Contact forces on a line: energy bounds for ABC with masses 6 : 2 : 1

Particles on a continuous line, at zero total momentum, have H = Σpᵢ²/2mᵢ − Σgᵢⱼ δ(xᵢ − xⱼ), with ħ = 1, masses m_A = 6, m_B = 2 and m_C = 1, and couplings g_AC = 2, g_BC = 1 and g_AB = 1, 2 or 5. Bound the bottom E of the spectrum of ABC, and test its stability.

Bounds given as decimals are rounded outwards (lower ones down, upper ones up), and decimal values of ε down. Percentages come from the printed numbers.

Pairs. If the kinetic energy is shared out as Σaᵢⱼpᵢⱼ², with pᵢⱼ conjugate to xᵢ − xⱼ, each attractive pair contributes at least −g²/4a. With μ the reduced mass, the naive a = 1/(4μ) drops the pairs' overall motion, and Hall and Post's a = (mᵢ + mⱼ)/(2μΣm) does not. Their optimized version also mixes spectators' momenta into each pᵢⱼ (particles are numbered alphabetically). Percentages are gaps to the best upper bound, relative to its size.
For g_AB = 1, the attractive pairs AB, AC and BC get a = (1/6, 7/24, 3/8) and E ≥ −3/2 − 24/7 − 2/3 = −235/42 (57%), or a = (8/27, 49/108, 1/4) and E ≥ −27/32 − 108/49 − 1 ≥ −4.048 (14%). With p₁₂ = (p₁ − p₂)/2 + (2/7)p₃, p₁₃ = (p₁ − p₃)/2 + (2/7)p₂ and p₂₃ = (p₂ − p₃)/2, the shares can be a = (0.23634, 0.49837, 0.29642), rounded down, and E ≥ −3.908 (10%).
For g_AB = 2, the attractive pairs AB, AC and BC get a = (1/6, 7/24, 3/8) and E ≥ −6 − 24/7 − 2/3 = −212/21 (65%), or a = (8/27, 49/108, 1/4) and E ≥ −27/8 − 108/49 − 1 ≥ −6.580 (7.7%). With p₁₂ = (p₁ − p₂)/2 + (1/4)p₃, p₁₃ = (p₁ − p₃)/2 + (3/8)p₂ and p₂₃ = (p₂ − p₃)/2 + (1/5)p₁, the shares can be a = (0.30523, 0.44953, 0.23413), rounded down, and E ≥ −6.569 (7.5%).
For g_AB = 5, the attractive pairs AB, AC and BC get a = (1/6, 7/24, 3/8) and E ≥ −75/2 − 24/7 − 2/3 = −1747/42 (87%), or a = (8/27, 49/108, 1/4) and E ≥ −675/32 − 108/49 − 1 ≥ −24.30 (9.2%). With p₁₂ = (p₁ − p₂)/2 + (11/46)p₃, p₁₃ = (p₁ − p₃)/2 + (47/100)p₂ and p₂₃ = (p₂ − p₃)/2 + (177/422)p₁, the shares can be a = (0.33167, 0.39062, 0.20126), rounded down, and E ≥ −22.65 (1.8%).

Orderings. Cut space into the orderings of the particles, and split each contact's g into shares y and y′ for the two orderings that meet there. In one ordering, give the particles numbers u that step up by y from left to right. Completing the squares |∂ᵢΨ + 2mᵢuᵢΨ|², with Σmu shifted to 0, absorbs those shares and leaves the energy ε = −2[Σmu² − (Σmu)²/Σm], so E ≥ min ε. One choice is y = g/2. Another is Barta's, 2mᵢuᵢ = −∂ᵢ ln ψ for ψ = exp(−Σκᵢⱼ|xᵢ − xⱼ|) with κ = μg, and then ε is ψ's local energy. Mirror images are counted together.
For g_AB = 1, κ = 3/2 (AB), 12/7 (AC) and 2/3 (BC).
ordering | ε for y = g/2 | 2mu from ψ | its ε
ABC | −19/9 | −45/14, 5/6, 50/21 | −325/84
ACB | −67/9 | −45/14, 22/21, 13/6 | −31/12
BAC | −3 | −13/6, −3/14, 50/21 | −337/84
Halving is limited by ACB, where u = (0, 1, 3/2) and E ≥ −2[11/2 − 4²/9] = −67/9 (110%). Barta's choice is limited by BAC, and gives E ≥ −337/84 (13%).
For g_AB = 2, κ = 3 (AB), 12/7 (AC) and 2/3 (BC).
ordering | ε for y = g/2 | 2mu from ψ | its ε
ABC | −52/9 | −33/7, 7/3, 50/21 | −127/21
ACB | −67/9 | −33/7, 22/21, 11/3 | −121/21
BAC | −52/9 | −11/3, 9/7, 50/21 | −19/3
Halving is limited by ACB, where u = (0, 1, 3/2) and E ≥ −2[11/2 − 4²/9] = −67/9 (22%). Barta's choice is limited by BAC, and gives E ≥ −19/3 (3.6%).
For g_AB = 5, κ = 15/2 (AB), 12/7 (AC) and 2/3 (BC).
ordering | ε for y = g/2 | 2mu from ψ | its ε
ABC | −259/9 | −129/14, 41/6, 50/21 | −259/12
ACB | −67/9 | −129/14, 22/21, 49/6 | −2041/84
BAC | −211/9 | −49/6, 81/14, 50/21 | −1873/84
Halving is limited by ABC, where u = (0, 5/2, 3) and E ≥ −2[43/2 − 8²/9] = −259/9 (29%). Barta's choice is limited by ACB, and gives E ≥ −2041/84 (9.2%).

Best shares. Maximizing min ε, with y + y′ ≥ g at each contact, is a convex problem, whose solution is rounded here. The last column compares its multipliers with the orderings' probabilities in the best one-term trial state shown below, each rounded so that they add up to 1. For g_AB = 1:
ordering | y | ε | probability
ABC | 0.476, 0.917 | −3.566 | 0.300 / 0.291
ACB | 0.888, 0.083 | −3.569 | 0.258 / 0.291
BAC | 0.524, 1.112 | −3.571 | 0.442 / 0.418
So E ≥ −3.571, and with six decimals in y, E ≥ −3.569 (0.45%, 0.06 s).
For g_AB = 2:
ordering | y | ε | probability
ABC | 0.989, 0.595 | −6.112 | 0.340 / 0.341
ACB | 0.944, 0.405 | −6.114 | 0.214 / 0.221
BAC | 1.011, 1.056 | −6.112 | 0.446 / 0.438
So E ≥ −6.114, and with six decimals in y, E ≥ −6.11182 (0.016%, 0.01 s).
For g_AB = 5:
ordering | y | ε | probability
ABC | 2.495, −0.452 | −22.26 | 0.404 / 0.407
ACB | 1.237, 1.452 | −22.26 | 0.130 / 0.126
BAC | 2.505, 0.763 | −22.26 | 0.466 / 0.467
So E ≥ −22.26, and with six decimals in y, E ≥ −22.2566 (0.023%, 0.01 s).

Upper bounds. The state exp(−Σ c × gap between neighbours) is continuous if each rate c depends only on the two groups that the gap separates, and an ordering then has weight Π1/c, as does its mirror image.
For g_AB = 1, ψ has c = 45/14 (A|BC), 13/6 (B|AC) and 50/21 (C|AB), and the weighted mean of its ε gives E ≤ −3.533. Rates (3.3, 2.3, 2.3) give −3.544, and a sum of six such terms gives −3.553 (0.6 s).
For g_AB = 2, ψ has c = 33/7 (A|BC), 11/3 (B|AC) and 50/21 (C|AB), and the weighted mean of its ε gives E ≤ −6.109. A sum of six such terms gives −6.11085 (0.4 s).
For g_AB = 5, ψ has c = 129/14 (A|BC), 49/6 (B|AC) and 50/21 (C|AB), and the weighted mean of its ε gives E ≤ −22.24. Rates (9.3, 8.1, 2.5) give −22.2480, and a sum of six such terms gives −22.2514 (0.3 s).

Result. The same method bounds the fragments, whose energies are the break-up thresholds. For g_AB = 1, −3.569 ≤ E ≤ −3.553. The thresholds obey E(AC) ≥ −12/7, E(AB) ≥ −3/4 and E(BC) ≥ −1/3, so ABC is stable by at least 1.8. For g_AB = 2, −6.11182 ≤ E ≤ −6.11085. The thresholds obey E(AB) ≥ −3, E(AC) ≥ −12/7 and E(BC) ≥ −1/3, so ABC is stable by at least 3.1. For g_AB = 5, −22.2566 ≤ E ≤ −22.2514. The thresholds obey E(AB) ≥ −75/4, E(AC) ≥ −12/7 and E(BC) ≥ −1/3, so ABC is stable by at least 3.5.